Ten s and d bosons between the U(5), O(6) and SU(3) limits: the lowest L = 6 level

In the interacting boson model of a nucleus, ten bosons occupy one s and five d states. With n_d the number of d bosons, d̃_m = (−1)^m d_(−m) and T_k = [d† × d̃] coupled to rank k,
H = 35 n_d − Q·Q + n_d², Q = d†s + s†d̃ − 0.2 (√7/2) T₂,
in units of the quadrupole strength. Bound E, the lowest energy with angular momentum L = 6.

After allowing for any numerical error, bounds are rounded outwards (lower ones down, upper ones up), and gaps come from the printed numbers. In the pair matrices, diagonal elements are rounded down, and the others away from zero.

Q = 0.8 Q′ + 0.2 Q″ mixes generators of O(6) and SU(3), so Q·Q = 0.8 Q′·Q′ + 0.2 Q″·Q″ − 0.28 T₂·T₂. In the labels σ of O(6) and τ of O(5), Q′·Q′ = σ(σ + 4) − τ(τ + 3), while Q″·Q″ = C/2 − 3L(L + 1)/8 with the SU(3) Casimir C = λ² + μ² + λμ + 3λ + 3μ, and T₂·T₂ = [4n_d(n_d + 5) − 4τ(τ + 3) + L(L + 1)]/14. So at L = 6, H = f − 0.8 σ(σ + 4) − 0.1 C, with f = 35.4 n_d + 1.08 n_d² + 0.72 τ(τ + 3) + 3.99, and E is at least the sum of the parts' minima. This L allows τ = 3, 4, 5, 6, 7, … with n_d = τ, τ + 2, …, and f is least at n_d = 3, τ = 3. With σ ≤ 10 and C ≤ 20·23 (at λ = 20, μ = 0), E ≥ 132.87 − 112 − 46 ≥ −25.13. The first two parts both conserve τ, and together are tridiagonal in n_d, since σ(σ + 4) = 10·14 − P†P with P = d̃·d̃ − s². At τ = 3 the diagonal is (54.47, 142.55, 252.07, 383.03) and the off-diagonal −0.8·(√924, √1040, √540), with no eigenvalue below 47.99. Next, τ = 4 has none below 90.11, τ = 5 none below 137.35 and τ = 6 none below 189.60, nor do the remaining τ. So E ≥ 47.99 − 46 ≥ 1.99.

H is also a sum over 45 pairs, once one-body terms are shared among 9 partners. On the pair states (s², d²) of spin 0, (sd, d²) of spin 2 and d² of spin 4, the pair Hamiltonian, rounded so that its lowest eigenvalues can only fall, is [−1.1112, −4.4722; −4.4722, 9.6222], [1.3255, 0.7484; 0.7484, 9.7922] and 9.7222, with lowest eigenvalues ≥ −2.7304, 1.2598 and 9.7222. So E ≥ 45·(−2.7304) ≥ −122.87. Fixing ⟨L·L⟩ = 42 gives −33.86. That optimum is no state, since its unrounded moments give ⟨|d†s − s†d̃|²⟩ ≈ −17 and ⟨T₃·T₃⟩ ≈ −0.038.

Squares of one-body operators can't be negative, so they can be subtracted from H first, as can any multiple of L·L − 42, which vanishes in this sector. The best choice, rounded, is O₁†·O₁ + 1.165 (L·L − 42), with O₁ = −0.41 d†s + 1.26 s†d̃ + 0.03 (√7/2) T₂. The pair matrices become [−0.2106, −2.1619; −2.1619, 22.7799], [−0.3895, 0.7007; 0.7007, 15.9637] and −0.4179, with lowest eigenvalues ≥ −0.4122, −0.4195 and −0.4179. So E ≥ 45·(−0.4195) ≥ −18.88. Unrounded, the bound is −18.60. Reoptimized, it falls to −33.86 without the squares of rank 2, while any other one kind can be left out to these digits.

The lowest L = 6 states of the three symmetry limits, and diagonalization (122 states), give upper bounds. The relaxations' moments are uncertified.
source | bound on E | ⟨n_d⟩ | ⟨n_d²⟩ | ⟨Q·Q⟩
U(5) vibrator | ≤ 33.68 | 3.00 | 9.00 | 80.33
O(6) γ-soft rotor | ≤ 75.14 | 4.91 | 26.18 | 122.86
SU(3) rotor | ≤ 160.92 | 6.68 | 46.75 | 119.78
diagonalization | ≤ 22.49 | 3.24 | 10.95 | 101.97
with squares (40 ms) | ≥ −18.60 | 1.49 | 11.35 | 81.95
pairs and L·L (20 ms) | ≥ −33.86 | 1.58 | 15.85 | 105.16
So 1.99 ≤ E ≤ 22.49, with the lower bound from the tridiagonal matrices. Relative to the quadrupole energy 101.97, the gaps are 47% for the separate Casimirs, 20% for the tridiagonal bound, 55% for pairs with ⟨L·L⟩ fixed and 40% with squares. Those last two fix only the mean of L·L, and mixing 1/10 of the true L = 20 level into the L = 0 one meets that at the energy (1/10)·437.50 + (9/10)·(−66.64) ≈ −16.23, which no positivity condition could exclude.

Two lower bounds and the upper bound, for even L up to 8:
L | tridiagonal | with squares | E ≤
0 | −95.85 | −67.19 | −66.64
2 | −69.71 | −60.51 | −43.57
4 | −36.98 | −44.22 | −13.72
6 | 1.99 | −18.60 | 22.49
8 | 46.96 | 16.35 | 64.74
E(2) − E(0) lies between 6.13 and 23.62, and the ratio [E(4) − E(0)]/[E(2) − E(0)] between 1.27 and 8.64.